Exactly solvable pieces for the SU(6) Heisenberg model on the frustrated bilayer J₁–J₂ square lattice, J = (1, 1, 1, 1, 1)

SU(6) spins, each with six colours, sit on the infinite frustrated bilayer J₁–J₂ square lattice. Its 2D cell has two sites (A1, A2), and A1(1,0) is A1 shifted by (1,0) cells. Each cell's 17 bonds form five symmetry classes:
class 1, J₁ = 1: A1–A1(1,0), A1–A1(0,1), A2–A2(1,0), A2–A2(0,1) (in a layer, making separate nets)
class 2, J₂ = 1: A1–A1(1,1), A1–A1(1,−1), A2–A2(1,1), A2–A2(1,−1) (in a layer, making separate nets)
class 3, J₃ = 1: A1–A2 (rungs, making dimers)
class 4, J₄ = 1: A1–A2(1,0), A1–A2(−1,0), A1–A2(0,1), A1–A2(0,−1) (diagonals between the layers, making separate nets)
class 5, J₅ = 1: A1–A2(1,1), A1–A2(1,−1), A1–A2(−1,1), A1–A2(−1,−1) (diagonals between the layers, making separate nets)
H = Σ J Pᵢⱼ counts each bond once, and Pᵢⱼ swaps two sites' colours. Bound the ground-state energy per site, e.

Decimal bounds are rounded outwards (lower ones down, upper ones up). Gaps and percentages come from the printed numbers.

Let pₖ be the mean of ⟨P⟩ over class k. The classes have 2, 2, 1/2, 2 and 2 bonds per site, so e = 2p₁ + 2p₂ + (1/2)p₃ + 2p₄ + 2p₅. An operator inequality on a small piece, averaged over its symmetry copies, constrains p₁, p₂, p₃, p₄ and p₅ in any state. Minimizing e under such constraints gives a lower bound. A piece's sites are numbered as listed. The sum C of all swaps within a set equals Σ (column − row) over the boxes of its Young diagram, which has at most six rows, and subsets' diagrams combine by the Littlewood–Richardson rule. Diagrams are given by row lengths, in the order of the C terms.

Single bonds allow −1 ≤ p₁, p₂, p₃, p₄, p₅ ≤ 1, so e ≥ −17/2, with the optimum p = (−1, −1, −1, −1, −1).

Stars.
(a) On the 17-arm star {A1, A2, A1(1,0), A1(−1,0), A1(0,1), A1(0,−1), A2(1,0), A2(−1,0), A2(0,1), A2(0,−1), A1(1,1), A1(1,−1), A1(−1,1), A1(−1,−1), A2(1,1), A2(1,−1), A2(−1,1), A2(−1,−1)}, the sum of the 17 swaps = C(1…18) − C(2…18) has minimum −5, at [4,4,3³,1] [4,4,3³] (C = −15, −10), [4³,3,2,1] [4³,3,2] (C = −12, −7), [4⁴,1,1] [4⁴,1] (C = −9, −4) and others, and next −4. Its four class-1, four class-2, one class-3, four class-4 and four class-5 bonds give 4p₁ + 4p₂ + p₃ + 4p₄ + 4p₅ ≥ −5, which the last optimum's −17 violates.
By (a), e = (1/2)(4p₁ + 4p₂ + p₃ + 4p₄ + 4p₅) ≥ −5/2, now at p = (−1, 0, 0, 0, −1/4).

Simplices.
(b) On the 8-site simplex {A1, A2, A1(1,0), A1(0,−1), A2(1,0), A2(0,−1), A1(1,−1), A2(1,−1)}, the sum of the 28 swaps = C(1…8) has minimum −14, at [2,2,1⁴], and next −12, at [3,1⁵]. Its eight class-1, four class-2, four class-3, eight class-4 and four class-5 bonds give 8p₁ + 4p₂ + 4p₃ + 8p₄ + 4p₅ ≥ −14, which the last optimum's −9 satisfies.
They gain nothing, as p = (−1, 0, 0, 0, −1/4) still satisfies all 21 inequalities kept for these pieces. The others aren't listed here.

Complete multipartite pieces.
(c) On the complete bipartite graph of 2 + 16 sites {A1, A2, A1(1,0), A1(−1,0), A1(0,1), A1(0,−1), A2(1,0), A2(−1,0), A2(0,1), A2(0,−1), A1(1,1), A1(1,−1), A1(−1,1), A1(−1,−1), A2(1,1), A2(1,−1), A2(−1,1), A2(−1,−1)}, the sum of the 32 swaps = C(1…18) − C(3…18) − C(1,2) has minimum −10, at [4,3⁴,2] [4,3⁴] [2] (C = −21, −12, 1), [4,4,3,3,2,2] [4,4,3,3,2] [2] (C = −17, −8, 1), [4³,2³] [4³,2,2] [2] (C = −15, −6, 1) and others, and next −9. Its eight class-1, eight class-2, eight class-4 and eight class-5 bonds give 8p₁ + 8p₂ + 8p₄ + 8p₅ ≥ −10, which the last optimum's −10 just meets.
They gain nothing, as p = (−1, 0, 0, 0, −1/4) still satisfies all 199 inequalities kept for these pieces. The others aren't listed here.

Pieces with weighted inner bonds gain nothing, as p = (−3/4, 0, 0, 0, −1/2) has the same energy and satisfies the earlier ones and all 11393 inequalities kept for these pieces, which aren't listed here.

Trial states give upper bounds.
A group of n sites, antisymmetrized in n colours, has P = −1 inside. Between groups of n and m sites with s colours in common, ⟨P⟩ = s/(nm).
Colour {A1, A2, A1(1,0), A1(0,−1), A2(0,−1)} with 1,2,3,4,5 and {A1(−1,0), A1(0,1), A2(−1,0), A2(0,1), A2(−1,1)} with 1,2,3,4,6, and repeat by (2,−1) and (1,2). Then p₁ = (5 × (−1) + 12 × 4/25 + 3 × 1/5)/20 = −31/250, p₂ = (3 × (−1) + 12 × 4/25 + 5 × 1/5)/20 = −1/250, p₃ = (4 × (−1) + 4/25)/5 = −96/125, p₄ = (5 × (−1) + 12 × 4/25 + 3 × 1/5)/20 = −31/250 and p₅ = (3 × (−1) + 12 × 4/25 + 5 × 1/5)/20 = −1/250, so e ≤ −112/125 = −0.896.
Colour {A1, A1(−1,0), A1(0,−1), A2(−1,0), A2(0,−1), A2(−1,−1)} with 1,2,3,4,5,6, and repeat by (1,1) and (1,−2). Then p₁ = (4 × (−1) + 8 × 1/6)/12 = −2/9, p₂ = (2 × (−1) + 10 × 1/6)/12 = −1/36, p₃ = (2 × (−1) + 1/6)/3 = −11/18, p₄ = (4 × (−1) + 8 × 1/6)/12 = −2/9 and p₅ = (3 × (−1) + 9 × 1/6)/12 = −1/8, so e ≤ −3/2 = −1.5.
Random colours have e = 17/12, and the second state gains 35/12 on that.

Each row keeps the pieces above it, except in the last column. Gaps run from the exact fractions above to the −3/2 of the second state, relative to that gain.
pieces added | inequalities kept for these pieces (the strongest for each left side) | e ≥ | gap | e ≥ from these and single bonds
single bonds | 10 | −8.5000 | 240% | −8.5000
stars | 34 | −2.5000 | 34% | −2.5000
simplices | 21 | −2.5000 | 34% | −6.0000
complete multipartite pieces | 199 | −2.5000 | 34% | −3.0000
pieces with weighted inner bonds | 11393 | −2.5000 | 34% | −4.5296
The last column also rests on:
  22p₁ + 12p₂ + 12p₃ + 22p₄ + 10p₅ ≥ −42, from weights 3 (1–2, 1–3, 1–4, 1–5, 1–6, 1–7, 1–8, 2–3, 2–4, 2–5, 2–6, 2–7, 2–8, 3–4, 3–5, 3–6, 3–7, 3–8, 4–5, 4–6, 4–7, 4–8, 5–6, 5–7, 5–8) and 1 (6–7, 6–8, 7–8) on the 8-site simplex {A2, A1(0,1), A2(1,0), A1(1,1), A2(1,1), A1, A1(1,0), A2(0,1)}
  4p₁ + 16p₂ + 8p₃ + 4p₄ + 16p₅ ≥ −29, from weights 2 (2–3, 2–6, 2–7, 2–8, 2–9, 3–6, 3–7, 3–8, 3–9, 4–5, 4–6, 4–7, 4–8, 4–9, 5–6, 5–7, 5–8, 5–9, 6–7, 8–9) and 1 (1–2, 1–3, 1–4, 1–5, 1–6, 1–7, 1–8, 1–9) on the 9-site piece {A1, A1(1,0), A2(1,0), A1(−1,0), A2(−1,0), A1(0,1), A2(0,1), A1(0,−1), A2(0,−1)}
  13p₁ + 18p₂ + p₃ + 13p₄ + 12p₅ ≥ −30, from weights 3 (1–4, 1–5, 1–6, 1–7, 1–8, 1–9, 2–4, 2–5, 2–6, 2–7, 2–8, 2–9, 3–4, 3–5, 3–6, 3–7, 3–8, 3–9) and 1 (1–2, 1–3, 2–3) on the 9-site piece {A1, A2, A1(1,0), A1(0,1), A1(0,−1), A1(1,1), A1(1,−1), A2(1,1), A2(1,−1)}
  13p₁ + 12p₂ + p₃ + 13p₄ + 18p₅ ≥ −30, from weights 3 (1–4, 1–5, 1–6, 1–7, 1–8, 1–9, 2–4, 2–5, 2–6, 2–7, 2–8, 2–9, 3–4, 3–5, 3–6, 3–7, 3–8, 3–9) and 1 (1–2, 1–3, 2–3) on the 9-site piece {A1, A2, A1(1,0), A2(0,1), A2(0,−1), A1(1,1), A1(1,−1), A2(1,1), A2(1,−1)}
  for simplices, e = p₂ + (1/2)(−p₃) + p₅ + (1/4)(8p₁ + 4p₂ + 4p₃ + 8p₄ + 4p₅) ≥ −1 − 1/2 − 1 − 7/2 = −6
  for complete multipartite pieces, e = (1/2)p₃ + (1/4)(8p₁ + 8p₂ + 8p₄ + 8p₅) ≥ −1/2 − 5/2 = −3
  for pieces with weighted inner bonds, e = (41/1482)(22p₁ + 12p₂ + 12p₃ + 22p₄ + 10p₅) + (47/5928)(4p₁ + 16p₂ + 8p₃ + 4p₄ + 16p₅) + (106/2223)(13p₁ + 18p₂ + p₃ + 13p₄ + 12p₅) + (253/4446)(13p₁ + 12p₂ + p₃ + 13p₄ + 18p₅) ≥ −287/247 − 1363/5928 − 1060/741 − 1265/741 = −26851/5928
Of the inequalities kept in all rows together, 11640 aren't printed above, as no bound in the table needs them.

So −2.5000 ≤ e ≤ −1.5000.

With unweighted pieces alone, the bound depends on the number of colours as follows:
colours | inequalities that decide | e ≥
2 | −p₃ ≥ −1 (bond); 4p₂ + 4p₅ ≥ −1 (eight-arm star); 6p₁ + 3p₂ + 3p₃ + 6p₄ + 3p₅ ≥ 6 (7-site simplex) | 5/4
3 | 4p₂ + 4p₅ ≥ −2 (eight-arm star); 4p₁ + 4p₂ + 4p₄ + 4p₅ ≥ −2 (16-arm star); 8p₁ + 4p₂ + 4p₃ + 8p₄ + 4p₅ ≥ 0 (8-site simplex) | −3/4
4 | 4p₁ + 4p₂ + p₃ + 4p₄ + 4p₅ ≥ −3 (17-arm star) | −3/2
5 | 4p₁ + 4p₂ + p₃ + 4p₄ + 4p₅ ≥ −4 (17-arm star) | −2
6 | 4p₁ + 4p₂ + p₃ + 4p₄ + 4p₅ ≥ −5 (17-arm star) | −5/2
8 | 4p₁ + 4p₂ + p₃ + 4p₄ + 4p₅ ≥ −7 (17-arm star) | −7/2